Cutting planes from counting electrons and coupling spins: 6 electrons in 6 orbitals of the singlet C=B[N]

The singlet CH₂BN (SMILES C=B[N]). It lies in the yz plane. Bond lengths in Å: C–B 1.47; B–N 1.27. We keep 6 electrons in 6 localized RHF/cc-pVDZ orbitals, and freeze the other 14. Filled in the mean field: 1 = sp(N), 2 = πy(B–N), 3 = πx(C–B–N). Empty: 4 = πx*(C–B), 5 = πx*(B–N), 6 = πy*(B–N).

H = Σ h_pq E_pq + ½ Σ (pq|rs)(E_pq E_rs − δ_qr E_ps), where E_pq = a_p†a_q + b_p†b_q, and a and b annihilate up and down electrons. Our bounds are for this finite model, defined by these rounded integrals, with h_pq = h_qp, (pq|rs) = (qp|rs) = (rs|pq) and all others zero. All energies are in millihartree.
h11 = −2991, h22 = −2689, h33 = −2026, h44 = −1432, h55 = −2550, h66 = −1962, h26 = 382, h34 = 282, h35 = 493, h45 = −87
(11|11) = 760, (11|22) = 539, (11|33) = 316, (11|44) = 220, (11|55) = 588, (11|66) = 406, (22|22) = 557, (22|33) = 344, (22|44) = 269, (22|55) = 520, (22|66) = 449, (33|33) = 366, (33|44) = 377, (33|55) = 372, (33|66) = 364, (44|44) = 481, (44|55) = 285, (44|66) = 335, (55|55) = 606, (55|66) = 429, (66|66) = 474
(12|12) = 51, (13|13) = 14, (14|14) = 2, (15|15) = 74, (16|16) = 34, (23|23) = 11, (24|24) = 4, (25|25) = 21, (26|26) = 110, (34|34) = 103, (35|35) = 101, (36|36) = 10, (45|45) = 20, (46|46) = 8, (56|56) = 14
(11|26) = −162, (11|34) = −63, (11|35) = −162, (11|45) = −8, (22|26) = −105, (22|34) = −75, (22|35) = −107, (22|45) = −18, (33|26) = 6, (33|34) = −12, (33|35) = 6, (33|45) = −12, (44|26) = 44, (44|34) = 65, (44|35) = 65, (44|45) = 8, (55|26) = −112, (55|34) = −68, (55|35) = −138, (55|45) = −15, (66|26) = −2, (66|34) = −63, (66|35) = −21, (66|45) = −32
(12|16) = −38, (13|14) = −2, (13|15) = −30, (23|24) = −5, (23|25) = −10, (23|36) = 2, (23|46) = −5, (23|56) = 11, (24|25) = 1, (24|36) = −4, (24|46) = 5, (24|56) = −4, (25|36) = 8, (25|46) = −2, (25|56) = −12, (26|34) = 1, (26|35) = 81, (26|45) = −13, (34|35) = 27, (34|45) = 38, (35|45) = −7, (36|46) = −7, (36|56) = 2, (46|56) = −5

How far can a lower bound on the energy E of the lowest singlet be raised by linear inequalities that can be derived by hand, with no new matrix conditions? The variational 2-RDM (two-electron reduced density matrix) lower bound, or bootstrap, is a semidefinite program. Its unknowns are the one- and two-body moments (expectation values), and it minimizes ⟨H⟩ under conditions that the true state meets. The moments that it finds, the minimizer, need not be those of any state. They can be taken real, and averaged over spin rotations and the changes of orbitals' signs that leave H unchanged. We start with the sum rules ⟨N⟩ = 6, ⟨E_pq N⟩ = 6⟨E_pq⟩ and ⟨S²⟩ = 0, and with ⟨O†O⟩ ≥ 0 for every O that removes two electrons (the P condition), adds two (Q) or moves one (G). At each step we try several further conditions, and keep the cheapest that gains at least half as much as the best.

For orbital 1, say, n1 = E11, m1 = 2 − n1, S1 is its spin, and z1, s1 and d1 project on zero, single and double occupation. A configuration lists the number of electrons in each orbital. The upper bound comes from a trial state, here the lowest singlet eigenvector, at −9178.836. Its main configurations, with their weights rounded down, are 222000 82.0%, 220110 4.3%, 220200 3.1%, 220020 2.7%, 211011 2.5%, 221010 1.3%. Numbers are computed in floating point unless they are called proved. Proved bounds are rounded outwards. Unproved energies and gains can be off by 1 in their last digit, as we round them so that they add up. Working uses the printed numbers, an expectation value given without working uses the unrounded moments, and a 0 may be a small number rounded.

Step 1. P, Q and G give −9187.257, which leaves a gap of 8.421. We show a few of the moments, rounded, in units of 10⁻⁴. We mostly pick ones that differ a lot from the trial state's, or that a test below depends on.
moment | meaning | trial state | minimizer
d6 | πy*(B–N) doubly occupied | 126 | 178
m2 | holes in πy(B–N) | 655 | 1023
m1n6 | holes in sp(N) times electrons in πy*(B–N) | 31 | 283
m2n6 | holes in πy(B–N) times electrons in πy*(B–N) | 874 | 1080
S2·S4 | spin correlation of πy(B–N) and πx*(C–B) | −5 | −98
S3·S6 | spin correlation of πx(C–B–N) and πy*(B–N) | 48 | 142
E53 | an electron from πx(C–B–N) to πx*(B–N) | −1429 | −1505
Against the trial state, the minimizer changes the terms of H that move no electrons by +18.27. Among the others, it saves most on moving an electron from πx(C–B–N) to πx*(B–N) (−6.00), then an electron from πx*(C–B) to πx*(B–N) (−5.43), then two electrons from πy(B–N) and πx(C–B–N) to πx*(B–N) and πy*(B–N) (−4.90).
With K = n4 + n5 + n6 electrons excited, ⟨K(K − 1)⟩/⟨K⟩ would be 1 for double excitations alone. It is 1.05 in the trial state and 1.27 in the minimizer, whose excitations come in larger bunches.

To find the numbered tests, we scan thousands of simple inequalities at the minimizer, and pick a few that it breaks, favouring short ones with a large estimated gain.

(1) An odd number of electrons in sp(N), πy(B–N) and πy*(B–N) leaves a net spin. With Y = m1 + m2 − n6 − 1 and T = S1 − S2 − S6, Y + 2Tz is odd, so its square is at least 1, and averaging over rotations gives 3Y² + 4T² ≥ 3.
⟨Y²⟩ = ⟨1 − m1 − m2 + 3 n6 + 2 z1 + 2 z2 + 2 d6 + 2 m1m2 − 2 m1n6 − 2 m2n6⟩ = 10000 − 292 − 1023 + 3(742) + 2(142) + 2(161) + 2(178) + 2(8) − 2(283) − 2(1080) = 9163
⟨T²⟩ = ⟨¾ s1 + ¾ s2 + ¾ s6 − 2 S1·S2 − 2 S1·S6 + 2 S2·S6⟩ = ¾(9) + ¾(701) + ¾(387) − 2(−1) − 2(1) + 2(−300) ≈ 223
⟨3Y² + 4T² − 3⟩ = 3(9163) + 4(223) − 30000 = −1619, which is impossible. The trial state gives 176.

(2) W = S2·S6 − S3·S6 vanishes unless πy*(B–N) has an unpaired electron. If only orbital 2 has one too, W ≥ −¾, and if only 3 has, W ≥ −¼. If both have, W is 0 in the quartet and ±½√3 in the doublets. So, rounding down, W ≥ −⅞ s6.
⟨⅞ s6 + S2·S6 − S3·S6⟩ = ⅞(387) + (−300) − 142 ≈ −103, which is impossible. The trial state gives 22. Mixing in 103/125 ≈ 82% of the trial state would repair it, so alone it can close at most that much of the gap.

(3) The spin of πy*(B–N) can't pair fully with πy(B–N) and πx*(B–N) at once. They have spin j ≤ 1, and its product with a spin ½ is at least −(j + 1)/2. So S6·(S2 + S5) ≥ −s6.
⟨s6 + S2·S6 + S5·S6⟩ = 387 + (−300) + (−131) = −44, which is impossible. The trial state gives 48. So alone it can close at most 44/92 ≈ 48% of the gap.

A condition's cost is its number of Lagrange multipliers: one for an equation or inequality, and r(r + 1)/2 for each spin block with r rows, which makes 2034 for P, Q and G. Its gain is the rise in the bound when we add it and solve again.
condition | cost | gain
(1) alone | 1 | 1.057
(2) alone | 1 | 0.435
(3) alone | 1 | 0.128
(1) for every choice of orbitals | 60 | 1.057
(3) for every choice of orbitals | 60 | 0.129
(2) for every choice of orbitals | 120 | 0.435
We keep (1) alone, and the gap falls to 7.364.

Step 2.
moment | meaning | trial state | minimizer
m2n6 | holes in πy(B–N) times electrons in πy*(B–N) | 874 | 1103
n5n6 | electrons in πx*(B–N) times electrons in πy*(B–N) | 434 | 753
S2·S3 | spin correlation of πy(B–N) and πx(C–B–N) | −68 | −205
S3·S6 | spin correlation of πx(C–B–N) and πy*(B–N) | 48 | 152
E53 | an electron from πx(C–B–N) to πx*(B–N) | −1429 | −1491
⟨K(K − 1)⟩/⟨K⟩ is 1.22, against 1.05 in the trial state.

(4) X = m2 − n6, or 2 less the electrons in πy(B–N) and πy*(B–N), takes integer values, so X² ≥ X.
⟨X⟩ = ⟨m2 − n6⟩ = 1000 − 749 = 251
⟨X²⟩ = ⟨m2 + n6 + 2 z2 + 2 d6 − 2 m2n6⟩ = 1000 + 749 + 2(146) + 2(167) − 2(1103) = 169
⟨½X(X − 1)⟩ = ½(169) − ½(251) = −41, which is impossible. The trial state gives 32. So alone it can close at most 41/73 ≈ 56% of the gap.

(5) An odd number of electrons in πy(B–N), πx*(B–N) and πy*(B–N) leaves a net spin. With Y = m2 + n5 − n6 − 1 and T = S2 + S5 + S6, Y + 2Tz is odd, so 3Y² + 4T² ≥ 3.
⟨Y²⟩ = ⟨1 − m2 − n5 + 3 n6 + 2 z2 + 2 d5 + 2 d6 + 2 m2n5 − 2 m2n6 − 2 n5n6⟩ = 10000 − 1000 − 1864 + 3(749) + 2(146) + 2(432) + 2(167) + 2(745) − 2(1103) − 2(753) = 8651
⟨T²⟩ = ⟨¾ s2 + ¾ s5 + ¾ s6 + 2 S2·S5 + 2 S2·S6 + 2 S5·S6⟩ = ¾(708) + ¾(1000) + ¾(415) + 2(67) + 2(−287) + 2(−158) ≈ 836
⟨3Y² + 4T² − 3⟩ = 3(8651) + 4(836) − 30000 = −703, which is impossible. The trial state gives 367. So alone it can close at most 703/1070 ≈ 66% of the gap.

(6) The spin of πx(C–B–N) can couple to πy*(B–N) only while that holds one electron, and S3·S6 is −¾ in a singlet and ¼ in a triplet. So S3·S6 ≤ ¼ s6.
⟨¼ s6 − S3·S6⟩ = ¼(415) − 152 ≈ −48, which is impossible. The trial state gives 52. So alone it can close at most 48/100 ≈ 48% of the gap.

condition | cost | gain
(4) alone | 1 | 0.113
(5) alone | 1 | 0.097
(6) alone | 1 | 0.104
(2) alone | 1 | 0.181
(4) for every choice of orbitals | 15 | 0.113
(6) for every choice of orbitals | 30 | 0.111
(5) for every choice of orbitals | 60 | 0.097
(2) for every choice of orbitals | 120 | 0.197
We keep (2) alone, and the gap falls to 7.183.

Step 3.
moment | meaning | trial state | minimizer
m2 | holes in πy(B–N) | 655 | 999
m1n6 | holes in sp(N) times electrons in πy*(B–N) | 31 | 100
m2n6 | holes in πy(B–N) times electrons in πy*(B–N) | 874 | 1107
S2·S4 | spin correlation of πy(B–N) and πx*(C–B) | −5 | −94
E53 | an electron from πx(C–B–N) to πx*(B–N) | −1429 | −1498

(7) An odd number of electrons in sp(N) and πy*(B–N) leaves a net spin. With Y = m1 + 2 m2 − n6 − 1 and T = S1 − S6, Y + 2Tz is odd, so 3Y² + 4T² ≥ 3.
⟨Y²⟩ = ⟨1 − m1 + 3 n6 + 2 z1 + 8 z2 + 2 d6 + 4 m1m2 − 2 m1n6 − 4 m2n6⟩ = 10000 − 258 + 3(750) + 2(120) + 8(149) + 2(158) + 4(46) − 2(100) − 4(1107) = 9296
⟨T²⟩ = ⟨¾ s1 + ¾ s6 − 2 S1·S6⟩ = ¾(19) + ¾(434) − 2(−1) ≈ 342
⟨3Y² + 4T² − 3⟩ = 3(9296) + 4(342) − 30000 = −744, which is impossible. The trial state gives 249. So alone it can close at most 744/993 ≈ 75% of the gap.

condition | cost | gain
(7) alone | 1 | 0.041
(4) alone | 1 | 0.170
(4) for every choice of orbitals | 15 | 0.170
(7) for every choice of orbitals | 60 | 0.041
We keep (4) alone, and the gap falls to 7.013.

One more scan finds no promising inequality that differs much from the earlier tests, so we stop.

Erdahl's T1 condition is ⟨O†O + OO†⟩ ≥ 0 for any sum O of products of three annihilators. The three-body terms cancel. T2 is like T1, but for products of a creator followed by two annihilators. T2′ extends T2 by letting each of its two squares add its own single annihilators, on any of the same orbitals, to O.
These three additions cost 3, and close 17% of the gap. Leaving out each addition in turn would lose 0.970, 0.238 and 0.170. For comparison, P, Q and G would leave 3.829 with all of T1 at a cost of 2695, or 0.452 with all of T2′ at a cost of 30201. On top of all of T2′, our inequalities would add next to nothing.

For the conditions that we kept, the Lagrange multipliers write H as a constant plus terms with nonnegative expectation values (a sum-of-squares certificate, too long to print). Rounding them and the trial state, checking in exact arithmetic and rounding the result outwards proves −9185.849 ≤ E ≤ −9178.835.
Evaluating the certificate in the trial state shows where the remaining gap is, rounded so as to add up: 1.384 in P, 0.844 in Q, 4.288 in G, 0.225 in (1), 0.104 in (2) and 0.168 in (4).